Klein–Gordon levels of a pion bound to a Gaussian Ag nucleus, from both sides

In the continuum in three dimensions (ħ = c = 1, unit mass), (E − V)²ψ = (1 − ∇²)ψ with V = −0.343 erf(0.39r)/r. This models a fixed nucleus with Z = 47, with rounded parameters and no other forces, and mc² is taken as 139.6 MeV. Bound the lowest positive E for ℓ = 0, ℓ = 1 and ℓ = 2. Errors are relative to the binding energy 1 − E.

Bounds are rounded outwards (lower ones down, upper ones up). Errors come from the printed numbers.

In each sector, and for any φ(r), completing a square gives 1 − ∇² ≥ M = 1 + φ′ + (2ℓ + 2)φ/r − φ². A solution needs (E − V)² ≥ M somewhere, and V ≤ 0, so E ≥ inf L with L = V + √M. From above, a trial energy E < 1 is at or above the level once ⟨(E − V)²⟩ ≥ 1 + ⟨p²⟩ in some state, so any reduced radial function u gives E ≤ ⟨V⟩ + √(1 + ⟨p²⟩ − ⟨V²⟩ + ⟨V⟩²). From a simple start, and with coefficients from convex optimization, each step adds the term that does best and can be rounded and proved in interval arithmetic, with near ties going to the shorter formula. A few of the others, picked by rank, are compared with it, using unrounded and uncertified optima. The tables give L at a few radii, the lower bound's error, and the time to round and prove it. Errors are measured from the middle of a validated node count's interval.

Take ℓ = 0. As V ≥ −0.343/r, N = ½ + √(0.25 − 0.117649) ≈ 0.863801 gives E ≥ N/√(N² + 0.117649) ≥ 0.9294 (69%).
1. With φ = 0.27, M = 0.54/r + 0.9271 and L ≥ 0.947, tightest at r ≈ 3.7.
2. Adding e^(−0.5r) removes 78% of the error. That gain would be 92% as large with r e^(−0.1r) and 39% with r/√(100 + r²). With φ = 0.27 − 0.27e^(−0.5r), M = 0.54/r + 0.9271 − 0.54e^(−0.5r)/r + 0.2808e^(−0.5r) − 0.0729e^(−r) and L ≥ 0.9558, tightest at r ≈ 4.7.
3. Adding r/(4 + r²) removes 78% of the error. That gain would be 97% as large with e^(−2r) and 44% with r e^(−0.05r). With φ = 0.283 − 0.283e^(−0.5r) − 0.142r/(4 + r²), M = 0.566/r + 0.919911 − 0.566e^(−0.5r)/r + 0.301678e^(−0.5r) − 0.426/(4 + r²) + 0.080372r/(4 + r²) − 0.080089e^(−r) − 0.080372r e^(−0.5r)/(4 + r²) + 0.263836r²/(4 + r²)² and L ≥ 0.95775, tightest at r ≈ 3.0 and 9.9.
4. Adding r/√(25 + r²) removes 54% of the error. That gain would be 92% as large with e^(−2r) and 53% with e^(−0.1r). With φ = 0.39 − 0.39e^(−0.5r) − 0.263r/(4 + r²) − 0.1122r/√(25 + r²), φ′ + 2φ/r = 0.78/r + 0.195(r − 4)e^(−0.5r)/r − 0.263(12 + r²)/(4 + r²)² − 0.1122(75 + 2r²)/(25 + r²)^(3/2) and L ≥ 0.95804, tightest at r ≈ 1.7, 3.0 and 7.3.
A node count gives 0.9582853 < E < 0.9582854.
step | L(1) | L(2.9) | L(5.5) | L(9.2) | L(20) | error | time
1 | 1.0676 | 0.9498 | 0.9503 | 0.9556 | 0.9596 | 27% | 20 ms
2 | 0.9891 | 0.9584 | 0.9560 | 0.9567 | 0.9596 | 6.0% | 60 ms
3 | 0.96444 | 0.95777 | 0.95840 | 0.95777 | 0.95845 | 1.3% | 0.1 s
4 | 0.95957 | 0.95806 | 0.95819 | 0.95825 | 0.96022 | 0.59% | 0.2 s
u = r e^(−0.22r) has ⟨p²⟩ = 0.0484, ⟨V⟩ ≈ −0.06406 and ⟨V²⟩ ≈ 0.00513, so the root is about 1.02341 and E ≤ 0.9594 (2.7%). u = r e^(−0.272√(r² + 9)) has ⟨p²⟩ ≈ 0.0531415, ⟨V⟩ ≈ −0.0674717 and ⟨V²⟩ ≈ 0.0054829, so the root is about 1.0257734 and E ≤ 0.958302 (0.040%). The Schrödinger level, near 0.959063 with its rest mass, is too high by about 1.9%.

Take ℓ = 1. As V ≥ −0.343/r, N = ½ + √(2.25 − 0.117649) ≈ 1.96026 gives E ≥ N/√(N² + 0.117649) ≥ 0.98503 (1.6%).
1. With φ = 0.1738, M = 0.6952/r + 0.96979356 and L ≥ 0.98477, tightest at r ≈ 5.4 and ∞.
2. Adding r/(25 + r²) removes 63% of the error. That gain would be 96% as large with r/√(400 + r²). With φ = 0.172 + 0.039r/(25 + r²), M = 0.688/r + 0.970416 + 0.195/(25 + r²) − 0.013416r/(25 + r²) − 0.079521r²/(25 + r²)² and L ≥ 0.98508, tightest at r ≈ 6.2 and 24.
3. Adding e^(−0.1r) removes 53% of the error. That gain would be 76% as large with r/√(4 + r²). With φ = 0.156 + 0.57r/(25 + r²) − 0.0784e^(−0.1r), M = 0.624/r + 0.975664 − 0.3136e^(−0.1r)/r + 0.0323008e^(−0.1r) − 0.00614656e^(−0.2r) + 2.85/(25 + r²) − 0.17784r/(25 + r²) + 0.089376r e^(−0.1r)/(25 + r²) − 1.4649r²/(25 + r²)² and L ≥ 0.985176, tightest at r ≈ 4.4 and 18.
A node count gives 0.98526046 < E < 0.98526047.
step | L(4) | L(8.1) | L(14) | L(21) | L(30) | error | time
1 | 0.98599 | 0.98509 | 0.98518 | 0.98511 | 0.98504 | 3.3% | 30 ms
2 | 0.98669 | 0.98511 | 0.98509 | 0.98508 | 0.98508 | 1.2% | 90 ms
3 | 0.985271 | 0.985290 | 0.985179 | 0.985182 | 0.985288 | 0.57% | 0.1 s
u = r² e^(−0.17r) has ⟨p²⟩ = 0.0289, ⟨V⟩ ≈ −0.0289558 and ⟨V²⟩ ≈ 0.0010793, so the root is about 1.0142283 and E ≤ 0.985273 (0.085%). u = r² e^(−0.172√(r² + 2.25)) has ⟨p²⟩ ≈ 0.02899093, ⟨V⟩ ≈ −0.02901200 and ⟨V²⟩ ≈ 0.00107815, so the root is about 1.01427535 and E ≤ 0.9852634 (0.020%).

Take ℓ = 2. As V ≥ −0.343/r, N = ½ + √(6.25 − 0.117649) ≈ 2.976358 gives E ≥ N/√(N² + 0.117649) ≥ 0.99342511 (0.010%).
1. With φ = 0.1169, M = 0.7014/r + 0.98633439 and L ≥ 0.99314, tightest at r = ∞.
2. Adding r/(1 + r²) removes 99.7% of the error. That gain would be 99.8% as large with r/(1 + r). With φ = 0.11448 + 0.0238r/(1 + r²), M = 0.68688/r + 0.9868943296 + 0.1666/(1 + r²) − 0.005449248r/(1 + r²) − 0.04816644r²/(1 + r²)² and L ≥ 0.99342506, tightest at r ≈ 31.
A node count gives 0.9934257970 < E < 0.9934257971.
step | L(10) | L(19) | L(29) | L(42) | L(60) | error | time
1 | 0.99355 | 0.99351 | 0.99342 | 0.99335 | 0.99330 | 4.3% | 20 ms
2 | 0.99342571 | 0.99342521 | 0.99342506 | 0.99342510 | 0.99342518 | 0.011% | 0.1 s
u = r³ e^(−0.12r) has ⟨p²⟩ = 9/625 = 0.0144, ⟨V⟩ ≈ −0.0137192 and ⟨V²⟩ ≈ 0.0002257, so the root is about 1.0071557 and E ≤ 0.993437 (0.17%). u = r^2.99 e^(−0.115r) has ⟨p²⟩ ≈ 0.0133136392, ⟨V⟩ ≈ −0.0131916807 and ⟨V²⟩ ≈ 0.0002088592, so the root is about 1.0066175045 and E ≤ 0.993425824 (0.00041%).

Without the node counts, the best bounds above put the steps from one of these levels to the next between 3.751 and 3.801 MeV, and between 1.139 and 1.152 MeV.